Lower bounds from smaller clusters, for an exciton on a neutral donor with hole mass 1 and electron mass 8

Four point charges move in continuous three-dimensional space, with H = Σ pᵢ²/2mᵢ + Σᵢ<ⱼ qᵢqⱼ/rᵢⱼ and ħ = 1. Particles 1 to 4 have charges +1, −1, −1, +1 and masses ∞, 8, 8, 1. E is the bottom of the spectrum, with identical particles symmetric in space. Labels such as 12 name groups of particles. Bound E by splitting H.

Bounds are rounded outwards (lower ones down, upper ones up). Gaps, and percentages of them, come from the printed numbers.

If H is split into pieces, E is at least the sum of their ground energies. An attraction −g/r with kinetic energy νk²/2, where the momentum k is conjugate to the separation, has the ground energy −g²/(2ν). An isolated pair has ν = 1/mᵢ + 1/mⱼ:
attracting pairs | g | ν | energy alone
12, 13 | 1 | 0.125 | −4
24, 34 | 1 | 1.125 | −4/9

Drop the repulsions (14, 23) and divide each particle's kinetic energy equally among its attractions. Rounded down, the pairs get ν₁₂ = ν₁₃ = 0.0625; ν₂₄ = ν₃₄ = 0.5625, so E ≥ −½[2 × 1/0.0625 + 2 × 1/0.5625] ≥ −17.778. Better, particle 2 gives all to 12; 3 gives all to 13; 4 gives 0.5 to 24 and 0.5 to 34. Then ν₁₂ = ν₁₃ = 0.125; ν₂₄ = ν₃₄ = 0.5, and E ≥ −½[2 × 1/0.125 + 2 × 1/0.5] = −10.000.

Any combination Σcₙpₙ with cⱼ − cᵢ = 1 (and c₁ = 0) is conjugate to the separation of i and j. A semidefinite program picks
k₁₂ = p₂ + 0.002p₃ + 0.152p₄, ν₁₂ = 0.1237
k₁₃ = 0.002p₂ + p₃ + 0.152p₄, ν₁₃ = 0.1237
k₂₄ = −0.044p₂ + 0.008p₃ + 0.956p₄, ν₂₄ = 0.543
k₃₄ = 0.008p₂ − 0.044p₃ + 0.956p₄, ν₃₄ = 0.543
To three decimals, Σνk² is 0.125p₂² + 0.125p₃² + 0.998p₄², and twice the kinetic energy is 0.125p₂² + 0.125p₃² + p₄². Unrounded, the latter minus the former is positive semidefinite. So E ≥ −½[2 × 1/0.1237 + 2 × 1/0.543] ≥ −9.926.

A triple can also keep part of a repulsion. Each takes a positive part of the kinetic form, which fixes its three ν (rounded here, with their shares of the isolated values; the rest of each is spent in triples that lack that pair). Its energy is at least inf (hφ)/φ for its Hamiltonian h and any φ > 0 (Barta). Here log φ is a polynomial of 255 terms in compactified distances, and Bernstein expansions verify the infimum. With optimized shares:
123: potential −0.85/r₁₂ − 0.85/r₁₃ + 0.93/r₂₃, with ν₁₂ = 0.1030 (82%), ν₁₃ = 0.1030 (82%), ν₂₃ = 0.1997 (80%). Its pair 12 alone would have −3.507, and the triple is above −3.5421.
124 (and likewise 134): potential −0.15/r₁₂ − 0.65/r₂₄ + 0.5/r₁₄, with ν₁₂ = 0.02181 (17%), ν₂₄ = 0.36979 (33%), ν₁₄ = 0.23691 (24%). Its pair 24 alone would have −0.5713, and the triple is above −0.5865.
234: potential −0.35/r₂₄ − 0.35/r₃₄ + 0.07/r₂₃, with ν₂₄ = 0.4798 (43%), ν₃₄ = 0.4798 (43%), ν₂₃ < 0.0001. Its pair 24 alone would have −0.1277, and the triple is above −0.3422.
So E ≥ −3.5421 − 2 × 0.5865 − 0.3422 ≥ −5.058.

Alternatively, keep all six forces. At each distance R of its nuclei, a hydrogen molecule's electrons lie above the clamped curve W(R), which includes 1/R and is bounded below separately. Let −ε(s) be the resulting lower bound on the nuclear motion sk²/2 + W, so that ε(0) = 1.1746. Let 2 and 3 play the molecule's electrons, with an inverse mass of at least a = 0.125, and keep only the relative motion of 1 and 4, whose inverse masses, rounded down, add up to ν = 1. Scaling gives s = ν/a ≥ 8, and E ≥ −ε/a = −1.0118/0.125 ≥ −8.095. The value ε = 1.0118 isn't set by the well, but is all that is proved about W beyond R = 170.

From above, 200 correlated Gaussians give E ≤ −4.681, in ball arithmetic. Relative to that energy:
pieces | E ≥ | gap | seconds
pairs, equal shares | −17.778 | 280% | –
pairs, tuned shares | −10.000 | 114% | –
pairs, mixed momenta | −9.926 | 112% | 0.02
triples | −5.058 | 8.1% | 69
one hydrogen molecule | −8.095 | 73% | –
Thus −5.058 ≤ E ≤ −4.681, from the row for triples. Triples close 93% of the gap that pairs leave.

The rest is uncertified. The triples' own trial energies add up to −4.979, so up to about 21% of their gap comes from bounding them, and the rest from the splitting. With the repulsions dropped, the best triples would give about −9.82. In the Gaussian state the repulsion is 0.857 (14) and 2.53 (23), or 65% of the pairs' gap of 5.245. Each triple's mean in that state exceeds its bound. The last column is the loss, relative to |E|, of the best splitting without that triple and its copies.
triple | mean | excess, over all copies | loss without it
123 | −3.4811 | 0.0610 | 67%
124 (×2) | −0.4816 | 0.2098 | 20%
234 | −0.2366 | 0.1056 | 2.4%

The relaxations' optimal ⟨1/r⟩, beside the Gaussian state's:
pairs | coupling | pairs' optimum | triples' optimum | Gaussians
12, 13 | −1 | 8.08 | 4.7 | 5.50
14 | +1 | dropped | 0.51 | 0.857
23 | +1 | dropped | 1.1 | 2.53
24, 34 | −1 | 1.84 | 1.1 | 0.872